Tangent bounds for a 3D quantum dot with 20 electrons (11 up, 9 down) at coupling 8

In the 3D continuum and in oscillator units, 20 electrons (11 up, 9 down) have H = Σ (pᵢ² + rᵢ²)/2 + Σ 8/rᵢⱼ, with 190 pairs. Bound the lowest energy E.

Final and intermediate bounds are rounded outwards (lower ones down, upper ones up), with their coefficients rounded in the safe direction. Gaps come from the printed bounds.

1. No repulsion. The shells hold 1, 3, 6, 1 up and 1, 3, 5 down, with 31 quanta in all, so E ≥ 31 + 30 = 61.

2. One tangent. 1/r is convex in r², so 1/r ≥ 3/(2d) − r²/(2d³) for any d > 0, which leaves a solvable oscillator. The sum of rᵢⱼ² is the particle number times the sum of squared distances from the centre of mass, so only the relative modes soften, to a frequency Ω. Here Ω² = 1 − 160/d³ and the constant is 2280/d. Filling shells, the relative modes give at least (119/2)Ω. At and near the optimized d:
d = 5.5: Ω = √(1 − 160/5.5³) ≥ 0.1957 and E ≥ 3/2 + (119/2)·0.1957 + 2280/5.5 ≥ 427.6
d = 6.9: Ω = √(1 − 160/6.9³) ≥ 0.7162 and E ≥ 3/2 + (119/2)·0.7162 + 2280/6.9 ≥ 374.5

3. Onsager's smearing. Smear each electron over a ball of radius 0.37R, which can only lower the repulsion, and add an opposite ball of charge 20 and radius R at their centre of mass. The field's energy is positive, a ball's own is 0.6Q²/radius, and the big one's potential at a distance s is at least 20(3R² − s²)/(2R³). So Σ 1/rᵢⱼ ≥ C/R − Σ rᵢⱼ²/(2R³), with C = 1.5·20² − 0.3·20²·0.37² − 0.6·20² − 0.6·20/0.37 ≥ 311.1, where step 2 had 285.
R = 5.5: Ω = √(1 − 160/5.5³) ≥ 0.1957 and E ≥ 3/2 + (119/2)·0.1957 + 2488.8/5.5 ≥ 465.6

4. A determinant. Fill the unit oscillator's orbitals, labelled by Cartesian quanta: (0,0,0) (1,0,0) (0,1,0) (0,0,1) (2,0,0) (1,1,0) (1,0,1) (0,2,0) (0,1,1) (0,0,2) (1,1,1) for spin up; (0,0,0) (1,0,0) (0,1,0) (0,0,1) (2,0,0) (1,1,0) (1,0,1) (0,2,0) (0,1,1) for spin down. The pair distribution follows from the form factors ⟨a|e^(ik·r)|b⟩, quoted without e^(−x/2), where x = k²/2. Each mode contributes the Laguerre polynomial Lₙ(y) on the diagonal, and the squared modulus (m!/n!)y^(n−m)[Lₘ^(n−m)(y)]² between m < n quanta, with y half the square of that component of k.
Averaged over directions, the square of the diagonal form factors' sum is 400 − 1240x/3 + 2267x²/15 − 349x³/15 + 1811x⁴/1260 − 79x⁵/3465 + x⁶/5005.
Exchange removes the sum of all squared moduli, 11 + 5.2x² − 29x³/35 + 31x⁴/140 + x⁵/231 + x⁶/5005 (spin up) and 9 + 61x²/15 − 24x³/35 + 8x⁴/45 (spin down).
Halving the rest, Σ⟨e^(ik·rᵢⱼ)⟩ = (190 − 620x/3 + 1064x²/15 − 1142x³/105 + 109x⁴/210 − 47x⁵/3465)e^(−x). By Fourier transformation, xʲe^(−x) adds to ⟨rˢ⟩ the Gaussian's value times (−s/2)(1 − s/2)…(j − 1 − s/2).
In Σ⟨1/rᵢⱼ⟩ the powers of x count as 1, 1/2, 3/4, 15/8, … times √(2/π), which gives (190 − 310/3 + 53.2 − 571/28 + 109/32 − 141/352)·√(2/π) ≤ 97.725.
No particle can lose a quantum, so the centre of mass is in its ground state, and the relative motion has the oscillator energy 31 + 57/2 = 119/2, half of it kinetic.

5. The upper bound. Stretching only the relative coordinates by t gives ⟨H⟩ ≤ 3/2 + 119/(4t²) + 119t²/4 + 781.8/t. At t = 2.4, E ≤ 503.8.

Result: 465.6 ≤ E ≤ 503.8. Relative to the trial energy's rise above step 1, 442.8, the gaps are 17.2% (one tangent) and 8.6% (Onsager). The trial state's pairs have an rms distance of 2.4·√(20·(119/2)/190) ≈ 6.01 and a mean 1/r of 0.214, where step 2's tangent at d = 5.5 credits them with 0.164.

The smearing and the same determinant at other couplings, with gaps relative to the upper bound's rise above 61:
Coupling 1.6: 173.73 ≤ 3/2 + (119/2)·√(1 − 32/3.46³) + 497.76/3.46 ≤ E ≤ 3/2 + (119/4)(1.5² + 1/1.5²) + 156.36/1.5 ≤ 185.90, a gap of 9.7%
Coupling 4.8: 335.55 ≤ 3/2 + (119/2)·√(1 − 96/4.7³) + 1493.28/4.7 ≤ E ≤ 3/2 + (119/4)(2² + 1/2²) + 469.08/2 ≤ 362.48, a gap of 8.9%
Coupling 12: 606.6 ≤ 3/2 + (119/2)·√(1 − 240/6.26³) + 3733.2/6.26 ≤ E ≤ 3/2 + (119/4)(2.7² + 1/2.7²) + 1172.7/2.7 ≤ 656.8, a gap of 8.4%
Coupling 20: 849.0 ≤ 3/2 + (119/2)·√(1 − 400/7.4³) + 6222/7.4 ≤ E ≤ 3/2 + (119/4)(3.2² + 1/3.2²) + 1954.5/3.2 ≤ 919.9, a gap of 8.3%
Coupling 40: 1343.9 ≤ 3/2 + (119/2)·√(1 − 800/9.3³) + 12444/9.3 ≤ E ≤ 3/2 + (119/4)(4² + 1/4²) + 3909/4 ≤ 1456.7, a gap of 8.1%